A lower bound worked in full for nitramide (N₂H₂O₂), (4e, 4o)

The model geometry is planar C2v, with these bond lengths in Å: N1–N2 1.35; N2–O1, N2–O2 1.21; N1–H1, N1–H2 1.01. Angles: O1–N2–N1 116°, H1–N1–N2 117°. H is the Coulomb Hamiltonian of 4 electrons in the 4 natural orbitals of a ¹A₁ CASSCF/cc-pVDZ solution, with 14 inner orbitals (7 a₁, 2 b₁, 5 b₂) kept full.

Orbitals (C2v labels; main atomic weights):
1 (a₁): σ(N1–N2); N1 2p 40%, N2 2p 35%
2 (a₂): nonbonding π; O 2p 99%
3 (b₁): π*(N–N, N–O); O 2p 47%, N2 2p 43%
4 (a₁): σ*(N1–N2); N1 2p 35%, N2 2p 27%, N2 2s 16%

With E_pq = Σ_σ a†_pσ a_qσ, and leaving out the constant energy of the nuclei and inner orbitals, H = Σ h_pq E_pq + ½ Σ (pq|rs)(E_pq E_rs − δ_qr E_ps). The integrals below, rounded to whole millihartrees (mEh), define this finite model, whose lower bounds say nothing about the continuum. Those not related to them by permutation symmetry are zero.
h₁₁ = −2384, h₂₂ = −1603, h₃₃ = −1408, h₄₄ = −1306, h₁₄ = −134
(11|11) = 780, (22|22) = 509, (33|33) = 507, (44|44) = 830, (11|22) = 320, (11|33) = 420, (11|44) = 777, (22|33) = 476, (22|44) = 323, (33|44) = 435
(12|12) = 1, (13|13) = 13, (14|14) = 209, (23|23) = 165, (24|24) = 1, (34|34) = 16
(11|14) = 18, (12|24) = 1, (13|34) = 13, (14|22) = 57, (14|33) = 85, (14|44) = 13

Enclose its lowest singlet energy E by a trial state and a certificate short enough to check.

Energy bounds are rounded outwards (lower ones down, upper ones up), and floors on eigenvalues and the certificate's constant are rounded down. Gaps come from the printed energies.

The determinant Φ with occupations |2200⟩ has E₀ = 2h₁₁ + 2h₂₂ + (11|11) + (22|22) + 4(11|22) − 2(12|12) = −5407. These orthogonal functions have its spin:
E₃₂²Φ/2, with coupling to Φ (23|23) = 165, lies −2h₂₂ + 2h₃₃ − (22|22) + (33|33) − 4(11|22) + 4(11|33) + 2(12|12) − 2(13|13) = 764 above it
E₄₁²Φ/2, with coupling to Φ (14|14) = 209, lies −2h₁₁ + 2h₄₄ − (11|11) + (44|44) − 4(11|22) + 4(22|44) + 2(12|12) − 2(24|24) = 2218 above it
E₃₁²E₄₂²Φ/4, with coupling to Φ 0
On Φ and these, H − E₀ has the lower triangle [0; 165, 764; 209, 0, 2218; 0, 209, 165, 3024]. The coefficients 1, −0.21, −0.09, 0.02 give E ≤ −5407 − 56.4018/1.0526 ≤ −5460.58. Full CI, which is numerically exact, gives E ≤ −5460.739, so the correlation energy E₀ − E is 53.739 mEh.

On 4 electrons, H is a sum over pairs of K = (h + h′)/3 + v, where h and h′ act on the pair's two electrons and v is their repulsion. A singlet has on average 3 singlet and 3 triplet pairs. Each costs at least K's lowest eigenvalue for its spin (the D condition). The normalized pair 11 has 2×(−2384)/3 + 780 = −809.3, and 12 has (−2384 − 1603)/3 + 320 ± 1. Here are K's blocks, as rounded lower triangles, each with a floor on its eigenvalues that was proved by exact elimination.
Singlet 11, 14, 22, 33, 44: [−809.3; −37.7, −244.0; 1.0, 1.4, −559.7; 13.0, 18.4, 165.0, −431.7; 209.0, −44.8, 1.0, 16.0, −40.7] ≥ −863.8
Singlet 12, 24: [−1008.0; 13.3, −645.7] ≥ −1008.5
Singlet 13, 34: [−831.0; 53.3, −453.7] ≥ −838.4
Singlet 23: at least −362.7
Triplet 12, 24: [−1010.0; −11.3, −647.7] ≥ −1010.4
Triplet 13, 34: [−857.0; −27.3, −485.7] ≥ −859.1
Triplet 14: −662.0
Triplet 23: at least −692.7
So E ≥ −3×1008.5 − 3×1010.4 = −6056.7, a gap of 1109% of the correlation energy.

Holes give the Q condition. The full shell has the Fock elements F₁₁ = −2384 + 780 + 2×320 − 1 + 2×420 − 13 + 2×777 − 209 = 1207, F₂₂ = −1603 + 509 + 2×320 − 1 + 2×476 − 165 + 2×323 − 1 = 977, F₃₃ = −1408 + 507 + 2×420 − 13 + 2×476 − 165 + 2×435 − 16 = 1567, F₄₄ = −1306 + 830 + 2×777 − 209 + 2×323 − 1 + 2×435 − 16 = 2368 and F₁₄ = 167, and the energy tr(h + F) = −582. Its 4 holes have −F for h and the same repulsion, and form 3 singlet and 3 triplet pairs.
Singlet 11, 14, 22, 33, 44: [−24.7; −53.3, −205.7; 1.0, 1.4, −142.3; 13.0, 18.4, 165.0, −537.7; 209.0, −60.3, 1.0, 16.0, −748.7] ≥ −808.8
Singlet 12, 24: [−407.0; 2.3, −791.0] ≥ −791.1
Singlet 13, 34: [−491.7; 42.3, −860.7] ≥ −865.5
Singlet 23: −207.0
Triplet 12, 24: [−409.0; −0.3, −793.0] ≥ −793.1
Triplet 13, 34: [−517.7; −16.3, −892.7] ≥ −893.5
Triplet 14: at least −623.7
Triplet 23: −537.0
So E ≥ −582 − 3×865.5 − 3×893.5 = −5859.0, a gap of 741%.

Subtracting squares first does better. Let γ_pq = ⟨E_pq⟩ and Γ_pq,rs = Σ_στ ⟨a†_pσ a†_qτ a_sτ a_rσ⟩ = Γ_qp,sr = Γ_rs,pq in a real state, so that ⟨H⟩ = Σ h_pq γ_pq + ½ Σ (pr|qs) Γ_pq,rs. ‖B‖² is ⟨B†B⟩ summed over any spin components, P†_pq = a†_p↑a†_q↓ + a†_q↑a†_p↓ (one term if p = q), and σ_pq = a†_p σ a_q with Pauli's matrices.
s₁ = ‖P†₂₂ + 0.21P†₃₃‖² = 1.0441 − γ₂₂ − 0.0441γ₃₃ + 0.5Γ₂₂,₂₂ + 0.02205Γ₃₃,₃₃ + 0.21Γ₂₂,₃₃
s₂ = ‖P†₁₄ − 0.32P†₁₁‖² = 2.1024 − 1.1024γ₁₁ − γ₄₄ + 0.64γ₁₄ + 0.0512Γ₁₁,₁₁ + Γ₁₄,₁₄ + Γ₁₄,₄₁ − 0.64Γ₁₁,₁₄
s₃ = ‖P†₁₁ + 0.1P†₄₄ + 0.01P†₃₃‖² = 1.0101 − γ₁₁ − 0.0001γ₃₃ − 0.01γ₄₄ + 0.5Γ₁₁,₁₁ + 0.00005Γ₃₃,₃₃ + 0.005Γ₄₄,₄₄ + 0.01Γ₁₁,₃₃ + 0.1Γ₁₁,₄₄ + 0.001Γ₃₃,₄₄
s₄ = ‖σ₁₁ + 0.01σ₂₂‖² = 3γ₁₁ + 0.0003γ₂₂ − 3Γ₁₁,₁₁ − 0.02Γ₁₂,₁₂ − 0.04Γ₁₂,₂₁ − 0.0003Γ₂₂,₂₂
s₅ = ‖σ₂₂ − 0.01σ₁₁‖² = 0.0003γ₁₁ + 3γ₂₂ − 0.0003Γ₁₁,₁₁ + 0.02Γ₁₂,₁₂ + 0.04Γ₁₂,₂₁ − 3Γ₂₂,₂₂
s₆ = ‖E₁₄ + 0.1E₄₁ + 0.07E₃₃‖² = 0.01γ₁₁ + 0.0049γ₃₃ + γ₄₄ + 1.01Γ₁₄,₄₁ + 0.0049Γ₃₃,₃₃ + 0.2Γ₁₁,₄₄ + 0.154Γ₁₃,₄₃

In ⟨H⟩ − 660.5s₁ − 101.8s₂ − 1167s₃ − 145.1s₄ − 56.9s₅ − 282s₆, these coefficients change:
constant: −1.0441×660.5 − 2.1024×101.8 − 1.0101×1167 ≥ −2082.44
γ₁₁: −2384 + 1.1024×101.8 + 1167 − 3×145.1 − 0.0003×56.9 − 0.01×282 ≈ −1542.91
γ₂₂: −1603 + 660.5 − 0.0003×145.1 − 3×56.9 ≈ −1113.24
γ₃₃: −1408 + 0.0441×660.5 + 0.0001×1167 − 0.0049×282 ≈ −1380.14
γ₄₄: −1306 + 101.8 + 0.01×1167 − 282 = −1474.53
γ₁₄: −268 − 0.64×101.8 ≈ −333.15
Γ₁₁,₁₁: 390 − 0.0512×101.8 − 0.5×1167 + 3×145.1 + 0.0003×56.9 ≈ 236.6
Γ₁₂,₁₂: 320 + 0.02×145.1 − 0.02×56.9 ≈ 321.76
Γ₁₂,₂₁: 1 + 0.04×145.1 − 0.04×56.9 ≈ 4.53
Γ₁₄,₁₄: 777 − 101.8 = 675.2
Γ₁₄,₄₁: 209 − 101.8 − 1.01×282 = −177.62
Γ₂₂,₂₂: 254.5 − 0.5×660.5 + 0.0003×145.1 + 3×56.9 ≈ 94.99
Γ₃₃,₃₃: 253.5 − 0.02205×660.5 − 0.00005×1167 − 0.0049×282 ≈ 237.5
Γ₄₄,₄₄: 415 − 0.005×1167 ≈ 409.17
Γ₁₁,₁₄: 36 + 0.64×101.8 ≈ 101.15
Γ₁₁,₃₃: 13 − 0.01×1167 = 1.33
Γ₁₁,₄₄: 209 − 0.1×1167 − 0.2×282 = 35.9
Γ₁₃,₄₃: 170 − 0.154×282 ≈ 126.57
Γ₂₂,₃₃: 165 − 0.21×660.5 ≈ 26.3
Γ₃₃,₄₄: 16 − 0.001×1167 ≈ 14.83
Sharing each, unrounded, among its equal moments gives new integrals, and a new K.
Singlet 11, 14, 22, 33, 44: [−555.40; −7.00, −508.23; 1.00, 1.41, −552.18; 1.33, 18.38, 26.30, −445.10; 35.90, −60.14, 1.00, 14.83, −164.69] ≥ −559.42
Singlet 12, 24: [−559.09; 2.47, −538.59] ≥ −559.39
Singlet 13, 34: [−541.35; 20.76, −500.56] ≥ −550.06
Singlet 23: at least −190.13
Triplet 12, 24: [−568.15; −0.47, −540.59] ≥ −568.16
Triplet 13, 34: [−567.35; 5.24, −532.56] ≥ −568.13
Triplet 14: at least −153.00
Triplet 23: at least −520.13
So E ≥ −2082.44 − 3×559.42 − 3×568.16 = −5465.18, a gap of 8.3%, and with the short trial state −5465.18 ≤ E ≤ −5460.58.

What each square buys, with the weights optimized afresh each time:
square | E ≥ with those up to it | E ≥ with all but it
s₁ | −5641.5 | −5550.2
s₂ | −5567.1 | −5476.0
s₃ | −5513.6 | −5567.1
s₄ | −5485.4 | −5513.6
s₅ | −5468.8 | −5476.1
s₆ | −5465.2 | −5468.8

A semidefinite program over all squares of aa, a†a† and a†a (DQG) certifies −5460.840 (a gap of 0.19%, in 0.02 s). Adding T1 and T2′, the sums of two squares of cubic operators whose three-electron terms cancel, gives −5460.743 (a gap of 0.0074%, in 0.05 s).